Ising model on the hcp lattice, with J₁, J₁′ and h

The infinite hcp lattice consists of the integer points (x, y, z) with x − y ≡ 0 mod 3 for even z and x − y ≡ 1 mod 3 for odd z, with metric R² = x² + xy + y² + 2z². Each site has a spin σ = ±1, and H = Σ J σᵢσⱼ − Σ h σᵢ, counting each pair once, with couplings labelled by symmetry class.

class | R² | example | pairs per site
1 | 3 | (0,0,0) to (1,1,0), Δz = 0 | 3
1′ | 3 | (0,0,0) to (1,0,1), Δz = ±1 | 3

Bound the ground-state energy per site, E₀, for (J₁, J₁′, h) = (1, 1, 5), (4, −1, 3), (1, 1, 2), (2, −1, 1) and (2, −1, 11).

With spatial averages M = ⟨σ⟩ and C = ⟨σᵢσⱼ⟩, the energy per site is E = 3J₁C₁ + 3J₁′C₁′ − hM. An inequality that holds in every state of a small cluster can be averaged over all the cluster's symmetry images. That makes it a linear constraint on these moments in any configuration, periodic or not. Below, a, b, c, … are the values on a cluster's sites, in order, and brackets give the classes of their pairs. Each step adds a constraint that the last optimum violates, and minimizes E again. The steps were picked from a wider search, with the final certificate known.

For (1, 1, 5), E = −5M + 3C₁ + 3C₁′. Term by term, E ≥ −11 at the moments (M, C₁, C₁′) = (1, −1, −1).
On the pair a (0,0,0), b (1,0,1) [in class 1′], L₁ = ⟨(1−a)(1−b)⟩ = 1 − 2M + C₁′ ≥ 0. It was −2 at the last optimum; now linear programming gives E ≥ −6 at (0, −1, −1).
On the equilateral triangle a (0,0,0), b (1,1,0), c (−1,2,0) [all pairs in class 1], ⟨(a+b+c)²⟩ = 3 + 6C₁ ≥ 1, as the sum is odd, so L₂ = 1 + 3C₁ ≥ 0. It was −2; now E ≥ −4 at (0, −1/3, −1).
On (0,0,0), (1,1,0), (1,0,1) [ab in class 1; ac, bc in 1′], (a+b+c)² ≥ 1 gives L₃ = 1 + C₁ + 2C₁′ ≥ 0. It was −4/3; now E ≥ −11/3 at (1/3, −1/3, −1/3).
On the regular tetrahedron a (2,−1,0), b (0,0,0), c (1,1,0), d (1,0,1) [ab, ac, bc in 1; ad, bd, cd in 1′], ⟨(a+b+c+d−1)²⟩ = 5 − 8M + 6C₁ + 6C₁′ ≥ 1, so L₄ = 2 − 4M + 3C₁ + 3C₁′ ≥ 0. It was −4/3; now E ≥ −3 at (1, −1/3, 1).
On (0,0,0), (1,1,0) [in class 1], L₅ = ⟨(1−a)(1−b)⟩ = 1 − 2M + C₁ ≥ 0. It was −4/3; now E ≥ −5/2 at (1/2, 0, 0).
The certificate is E + 5/2 = (3/8)L₁ + (7/8)L₄ + (3/8)L₅, in which no term is negative. From above, a search of periodic cells suggests σ = −1 only at (0,0,0), (0,2,1), with periods (0,0,2), (2,2,0), (−2,4,0) (8-site cell, D0₁₉ order). Per cell 12 of 24 and 12 of 24 pairs are antiparallel, which matches the optimum, so E₀ = −5/2.
Relative to the ordering energy (a uniformly random configuration’s energy minus this one’s), 5/2, the gap went 340%, 140%, 60%, 47%, 20%, 0, and dropping one constraint reopens it to 20% (L₁), 47% (L₄) or 20% (L₅). For general couplings the multipliers are (6J₁′ + 3h − 18J₁)/8 on L₁, (6J₁ + 6J₁′ − h)/8 on L₄ and (6J₁ − 18J₁′ + 3h)/8 on L₅. Varying h alone, the proof holds for 4 ≤ h ≤ 12. Below 4 the structure is beaten by σ = −1 only where x + y ≡ 0 mod 2 (4-site cell, B19 order), with moments (0, −1/3, −1/3). Above 12 it is beaten by σ = +1 everywhere, with moments (1, 1, 1).

For (4, −1, 3), E = −3M + 12C₁ − 3C₁′. With L₁ to L₅, E ≥ −8 at (1/3, −1/3, 1).
On the sites of L₃, (a+b−c)² ≥ 1 gives L₆ = 1 + C₁ − 2C₁′ ≥ 0. It was −4/3; now E ≥ −6 at (1/3, −1/3, 1/3).
On the sites of L₄, ⟨(a+b+c−d−1)²⟩ = 5 − 4M + 6C₁ − 6C₁′ ≥ 1, so L₇ = 2 − 2M + 3C₁ − 3C₁′ ≥ 0. It was −2/3; now E ≥ −16/3 at (1/3, −1/3, 1/9).
The certificate is E + 16/3 = (8/3)L₂ + (1/6)L₄ + (7/6)L₇. Take σ = −1 only where y ≡ 0 mod 3 (6-site cell). Per cell 12 of 18 and 8 of 18 pairs are antiparallel, which matches the optimum, so E₀ = −16/3.
Relative to the ordering energy, 16/3, the gap went 50%, 13%, 0, and dropping one constraint reopens it to 97% (L₂) or 13% (L₇). Dropping just L₄ costs nothing. The simpler choice of σ = −1 only where x + y + z ≡ 0 mod 2 (4-site cell) has moments (0, −1/3, 1/3), so the certificate's nonzero term is L₄ = 2, and it lies (1/6)·2 = 1/3 above the lower bound.

For (1, 1, 2), E = −2M + 3C₁ + 3C₁′. With L₁ to L₇, E ≥ −2 at (0, −1/3, −1/3).
The certificate is E + 2 = (1/4)L₂ + (3/4)L₃ + (1/2)L₄. Take σ = −1 only where x + y ≡ 0 mod 2 (4-site cell, B19 order). Per cell 8 of 12 and 8 of 12 pairs are antiparallel, which matches the optimum, so E₀ = −2.
Relative to the ordering energy, 2, dropping one constraint reopens the gap to 20% (L₂), 50% (L₃) or 33% (L₄). As M = (1/8)L₂ + (3/8)L₃ − (1/4)L₄, any configuration within ε of E₀ has −(1/2)ε ≤ M ≤ (1/2)ε.

For (2, −1, 1), E = −M + 6C₁ − 3C₁′. With L₁ to L₇, E ≥ −3 at (0, −1/3, 1/3).
The certificate is E + 3 = (5/4)L₂ + (3/4)L₆ + (1/2)L₇. Take σ = −1 only where x + y + z ≡ 0 mod 2 (4-site cell). Per cell 8 of 12 and 4 of 12 pairs are antiparallel, which matches the optimum, so E₀ = −3.
Relative to the ordering energy, 3, dropping one constraint reopens the gap to 83% (L₂), 33% (L₆) or 11% (L₇). For general couplings the multipliers are (4J₁ + 2J₁′ − h)/4 on L₂, (−6J₁′ − 3h)/4 on L₆ and h/2 on L₇. Varying h alone, the proof holds for 0 ≤ h ≤ 2. Above 2 the structure is beaten by σ = −1 only where y ≡ 0 mod 3 (6-site cell), with moments (1/3, −1/3, 1/9).

For (2, −1, 11), E = −11M + 6C₁ − 3C₁′. With L₁ to L₇, E ≥ −8 at (1, 1, 1).
The certificate is E + 8 = 3L₁ + 2L₇ + (1 − M). Take σ = +1 everywhere. Per cell 0 of 6 and 0 of 6 pairs are antiparallel, which matches the optimum, so E₀ = −8.
As C₁ = 1 + L₁ + (1/3)L₇ − (8/3)(1 − M), and C₁ ≤ 1 always, any configuration within ε of E₀ has 1 − (8/3)ε ≤ C₁ ≤ 1.

The searches whose results were kept took 0.5 s.